Cutting a 12-site piece of the triangular lattice into fragments: lower bounds in the Hubbard model

The sites, with one orbital each, lie on a triangular grid:

 1   2
   3       4   5
 6   7   8   9
  10  11
    12

The 19 nearest-neighbour bonds are 1–2–3, 4–5, 6–7–8–9, 10–11–12, 1–3, 3–6, 3–7, 4–8, 4–9, 5–9, 6–10, 7–10, 7–11, 8–11 and 10–12. The Hamiltonian is H = −t Σ hᵢⱼ + U Σ nᵢ↑nᵢ↓, where hᵢⱼ = Σσ (c†ᵢσ cⱼσ + h.c.) hops along a bond. Here t = −1 and U = 4, so energies are in units of |t|.

We bound E₀, the lowest energy of this finite lattice model with 10 electrons, using interacting pieces of at most six sites.

Bounds are rounded outwards (lower ones down, upper ones up, after a tiny safety margin that can shift even round values), unless marked “about”. Gaps and percentages come from the printed numbers.

From above, the best determinant found, with Sᶻ = 1, gives −8.879 and a Lanczos vector of spin 1 over 627,264 determinants gives E₀ ≤ −9.947, with a hopping energy of −12.9. For a lower bound, put xᵢ = nᵢ − 1 and qᵢ = xᵢ²/2. Since Σxᵢ = −2, the on-site terms equal 4Σqᵢ − 4, and any multiple μ(Σxᵢ + 2) can be subtracted. If H is cut into pieces, E₀ is at least the sum of their lowest eigenvalues, each taken over all electron numbers N and spins S (Anderson's bound).

Start with the bonds. Each term is shared equally among those of the 19 pieces that contain it. Here μ = −3, which leaves a constant of 2. Like pieces share a row.

piece | how many | N, S | energy ≥
h₁₂ + 2(q₁ + q₂) + (3/2)(x₁ + x₂) | 1 | 1, 1/2 | −1.501
h₁₃ + 2q₁ + q₃ + (3/2)x₁ + (3/4)x₃ | 4 | 2, 0 | −1.450
h₃₆ + q₃ + (4/3)q₆ + (3/4)x₃ + x₆ | 4 | 2, 0 | −1.509
h₃₇ + q₃ + 0.8q₇ + 0.75x₃ + 0.6x₇ | 4 | 2, 0 | −1.604
h₄₅ + (4/3)q₄ + 2q₅ + x₄ + (3/2)x₅ | 2 | 1, 1/2 | −1.421
h₄₉ + (4/3)(q₄ + q₉) + x₄ + x₉ | 1 | 2, 0 | −1.442
h₆₇ + (4/3)q₆ + 0.8q₇ + x₆ + 0.6x₇ | 1 | 2, 0 | −1.560
h₈,₁₁ + q₈ + q₁₁ + (3/4)(x₈ + x₁₁) | 2 | 2, 0 | −1.562

So E₀ ≥ 2 − 1.501 − 4×1.450 − 4×1.509 − 4×1.604 − 2×1.421 − 1.442 − 1.560 − 2×1.562 = −26.721. The pieces' ground states disagree: ⟨q₁⟩ is 0.179 in {1, 3} but 0.250 in {1, 2} (the symmetry-averaged trial state has 0.143). Moving a little of a term to the piece where it contributes the higher energy raises the sum.

The next table tunes the shares, then adds a free-electron piece that spans the whole graph (its minimum is −Σ|one-electron levels|), and then lets overlapping pieces trade terms Sᵢ·Sⱼ, xᵢxⱼ and longer hops that cancel in the sum. Each entry has its own tuned μ. A piece that lies inside a larger one is dropped.

pieces | how many | sites in each | equal | tuned | free piece | trades | gap/hopping energy | seconds
bonds | 19 | 2 | −26.63 | −26.27 | −14.25 | −14.25 | 33% | 1.5
stars (a site and its neighbours) | 6 | 4–6 | −12.18 | −11.11 | −11.11 | −10.87 | 7.2% | 10
connected triples | 31 | 3 | −18.67 | −12.95 | −12.26 | −12.25 | 18% | 7.3
triangles | 8 | 3 | −13.81 | −12.97 | −12.26 | −12.26 | 18% | 1.0
connected sets of four | 53 | 4 | −18.19 | −11.52 | −11.50 | −11.33 | 11% | 58
fused triangles (joined in pairs where they share a bond) | 6 | 3–4 | −12.85 | −11.60 | −11.55 | −11.40 | 11% | 1.8

For the stars, the three steps remove 48%, 0% and 11% of the equal shares' gap. Without the free piece, the tuned bonds do worse than simply dropping U, which gives about −15.04.

Here is a whole certificate on the stars, with the shares from the column “tuned” rounded. Here μ = −1.34, which leaves a constant of −1.32. A piece's slack is its mean in the trial state less its bound.

piece | copies | N, S | energy ≥ | slack
h₁₂ + h₁₃ + h₂₃ + 0.16h₃₆ + 0.27h₃₇ + 0.01h₆₇ + 4(q₁ + q₂) + 2.92q₃ + 0.02q₆ + 0.12q₇ + 1.34(x₁ + x₂) + 1.09x₃ + 0.02x₆ − 0.03x₇ | 1 | 4, 0 | −1.755 | 0.153
0.84h₃₆ + 0.73h₃₇ + 0.96h₆₇ + 0.94h₆,₁₀ + 0.81h₇₈ + 0.87h₇,₁₀ + 0.7h₇,₁₁ + 0.75h₈,₁₁ + 0.25h₁₀,₁₁ + 1.08q₃ + 3.91q₆ + 3.52q₇ + 1.72q₈ + 2.43q₁₀ + 1.52q₁₁ + 0.25x₃ + 1.27(x₆ + x₇) + 0.87x₈ + 0.58x₁₀ + 0.51x₁₁ | 1 | 5, 1/2 | −3.510 | 0.538
h₄₅ + h₄₈ + h₄₉ + h₅₉ + h₈₉ + 3.99(q₄ + q₉) + 4q₅ + 1.91q₈ + 1.34(x₄ + x₅ + x₉) + 0.22x₈ | 1 | 3, 1/2 | −2.481 | 0.255
0.01(q₄ + q₉) + 0.03q₈ + 0.01x₈ | 1 | 3, 1/2 or 3, 3/2 | −0.001 | 0.007
0.03h₆₇ + 0.06h₆,₁₀ + 0.05h₇,₁₀ + 0.02h₇,₁₁ + 0.19h₁₀,₁₁ + 0.26h₁₀,₁₂ + 0.25h₁₁,₁₂ + 0.07q₆ + 0.04q₇ + 0.7q₁₀ + 0.36q₁₁ + 1.03q₁₂ + 0.05x₆ + 0.01x₇ + 0.29x₁₀ + 0.15x₁₁ + 0.36x₁₂ | 1 | 5, 1/2 | −0.474 | 0.046
0.19h₇₈ + 0.08h₇,₁₀ + 0.28h₇,₁₁ + 0.25h₈,₁₁ + 0.56h₁₀,₁₁ + 0.74h₁₀,₁₂ + 0.75h₁₁,₁₂ + 0.32q₇ + 0.34q₈ + 0.87q₁₀ + 2.12q₁₁ + 2.97q₁₂ + 0.09x₇ + 0.24x₈ + 0.47x₁₀ + 0.68x₁₁ + 0.98x₁₂ | 1 | 5, 1/2 | −1.577 | 0.172

So E₀ ≥ −1.32 − 1.755 − 3.510 − 2.481 − 0.001 − 0.474 − 1.577 = −11.118. The slacks add up to 1.171, which is this certificate's gap, and 46% of that lies in the piece on {3, 6, 7, 8, 10, 11}. The best entry in the table of all the cuts gives −10.87 ≤ E₀ ≤ −9.947.